A donor with mass ratio 2, m = 2: finding a lower bound with a short, complete proof

An electron moves at distance r from a charge 1 fixed at the origin, and at distance ρ from the z axis. Its mass is 2 along z and 1 across, so throughout, the z terms of ∇² and of products of gradients are divided by 2. E is the lowest level with angular momentum 2 about the z axis. In the crystal's effective atomic units
  H = −∇²/2 + V, with V = −1/r.
A large variational calculation gives a computed E, which guides the searches but is not used in the proofs. The task is to prove a lower bound without a basis set, and to find an upper bound.

The configurations are 0 ≤ ρ ≤ r. The lowest state is unique and has no nodes beyond those that its symmetry forces, so it is χ times a function of r and ρ, where χ = (x + iy)². As ∇²χ = 0, ∇²(χf) = χΔf, where Δf = ∇²f + 2∇χ·∇f/χ. Then
  |∇r|² = 1/2 + ρ²/(2r²), |∇ρ|² = 1, ∇r·∇ρ = ρ/r, Δr = 6/r − ρ²/(2r³), Δρ = 5/ρ.

The local energy of φ = χ exp(−S) is
  W = Hφ/φ = V + ΔS/2 − |∇S|²/2.
For any state ψ of this form, integration by parts gives ⟨ψ|H − W|ψ⟩ = ∫|∇ψ − ψ∇φ/φ|²/2 ≥ 0, so E ≥ inf W (Barta's inequality). Here S must be finite inside the region. It may have cusps, but no kink across a surface, which would add a delta function to W. To be checked by hand, the proof must be short, so allow at most 15 terms in the numerator of W minus a constant, as one fraction in r and ρ. Limits are for ε → 0⁺. Proved bounds are rounded outwards, the window comes from the printed bounds, and its percentage is rounded up.

A beam search adds simple terms to S one at a time, within that limit, with constants sized from the variational calculation. At each step it keeps up to three forms of S, judged by their gap to the computed E and the length of the numerator, and in all it tries about 30. The steps below retrace the winning form, and show in hindsight that all but the last fall short of the final bound. Each new term is compared with others that are picked afterwards, from those that do clearly worse, or from the best few of those that are too long for the search.

Start with S = αr, for which
  W = (3α − 1)/r − αρ²/(4r³) − α²/4 − α²ρ²/(4r²).
A search over simple configurations finds a few that bound inf W from above.
  At r = ε, ρ = ε (at the origin, perpendicular to the axis), εW tends to C₁ = 11α/4 − 1, which must not be negative.
  At r = 1/ε, ρ = 1/ε (far away, perpendicular to the axis), W tends to W₁ = −α²/2.
So inf W ≤ W₁ + C₁/7 = −α²/2 + 11α/28 − 1/7 = −103/1568 − (28α − 11)²/1568. Whatever the coefficients, that is at most −0.0656.

Some candidates for a term βf, with all the coefficients optimized (computed):
  f | terms in the numerator | best β | inf W
  ln(20 + ρ) | 13 | no gain (meaning under about 1% of what is left to gain)
  ρ⁴/r² | 11 | no gain
  ρ⁴/r³ | 10 | −0.014 | −0.0645
  rρ²/(10 + r) | 20 | no gain
  ρ²/r | 7 | −0.026 | −0.0644
Another candidate within the limit, ρ³/r², does better at this step. But the winning form has f = ρ²/r, for which Δf = 12/r − 9ρ²/r³ + 3ρ⁴/(2r⁵), so that S = αr + βρ²/r.
The optimum has α ≈ 0.385 and β ≈ −0.0256. To leave room to round the coefficients, aim for E ≥ −0.065.

Round the coefficients to fractions one at a time, optimizing the rest again. Repeat with larger denominators, and keep the shortest proof found. With S = 77r/200 − ρ²/(40r),
  ∂S/∂r = 77/200 + ρ²/(40r²)
  ∂S/∂ρ = −ρ/(20r)
  ΔS = 201/(100r) + 13ρ²/(400r³) − 3ρ⁴/(80r⁵)
Multiply W + 0.065 by D = 160000r⁶, which is positive, one part at a time:
  D(V + 0.065) = 10400r⁶ − 160000r⁵
  DΔS/2 = 160800r⁵ + 2600r³ρ² − 3000rρ⁴
  D|∇S|²/2 = (77r² + 5ρ²)²(r² + ρ²) − 40r²ρ²(77r² + 5ρ²) + 200r⁴ρ²
    = 5929r⁶ + 3819r⁴ρ² + 595r²ρ⁴ + 25ρ⁶
  N = D(W + 0.065) = 800r⁵ + 2600r³ρ² − 3000rρ⁴ + 4471r⁶ − 3819r⁴ρ² − 595r²ρ⁴ − 25ρ⁶
Take out factors that can't be negative in any configuration:
  N = (400r³ + 3000rρ² + 4439r⁴ + 620r²ρ² + 25ρ⁴)(r² − ρ²) + 400r⁵ + 32r⁶
In the final forms, every term is a product of squares and of factors that are nonnegative in the allowed ranges, so W ≥ −0.065 everywhere, and E ≥ −0.065.

For an upper bound, try ψ = χP exp(−S), with S = αr and P a polynomial. With the parameters optimized (computed), a constant polynomial gives −0.05983.
For one more term in it, eight candidates are tried. The best, and a few of those that do clearly worse, would give:
  ρ²: −0.06056
  r²: −0.05983
  r³: −0.05983
  r: −0.05983
  r² − ρ²: −0.06047
Keep ρ².

Take S = 6r/13 and P = 67 + ρ². By the variational principle E ≤ ⟨WP² + |∇P|²/2⟩/⟨P²⟩, where ⟨X⟩ is the mean of X with weight |χ|² exp(−2S). Here
  W = V + ΔS/2 − |∇S|²/2 = 5/(13r) − 3ρ²/(26r³) − 9/169 − 9ρ²/(169r²)
  P² = 4489 + 134ρ² + ρ⁴
  |∇P|²/2 = 2ρ²
Averaged over directions with weight |χ|², ρ² → 6r²/7, ρ⁴ → 16r⁴/21 and ρ⁶ → 160r⁶/231. The radial integral has the weight r⁶, with r from 0 to ∞. Every integrand is then a polynomial times an exponential, and ∫rⁿ exp(−kr) = n!/kⁿ⁺¹. This gives ⟨1/r⟩ = 2/13, ⟨ρ²/r³⟩ = 12/91, ⟨ρ²/r²⟩ = 6/7, ⟨ρ²/r⟩ = 13/2, ⟨ρ⁴/r³⟩ = 52/9, ⟨ρ⁴/r²⟩ = 1352/27, ⟨ρ²⟩ = 169/3, ⟨ρ⁴/r⟩ = 4394/9, ⟨ρ⁶/r³⟩ = 43940/99, ⟨ρ⁶/r²⟩ ≈ 4808 and ⟨ρ⁴⟩ ≈ 5289.
With the exact means, ⟨P²⟩ ≈ 17326.7 and ⟨WP² + |∇P|²/2⟩ ≈ −1048.81, which proves E ≤ −0.06053.

Together, −0.065 ≤ E ≤ −0.06053, a window of 0.00447. The continuum for this symmetry starts at 0, so the state is bound, and the window is at most 7.4% of its binding energy.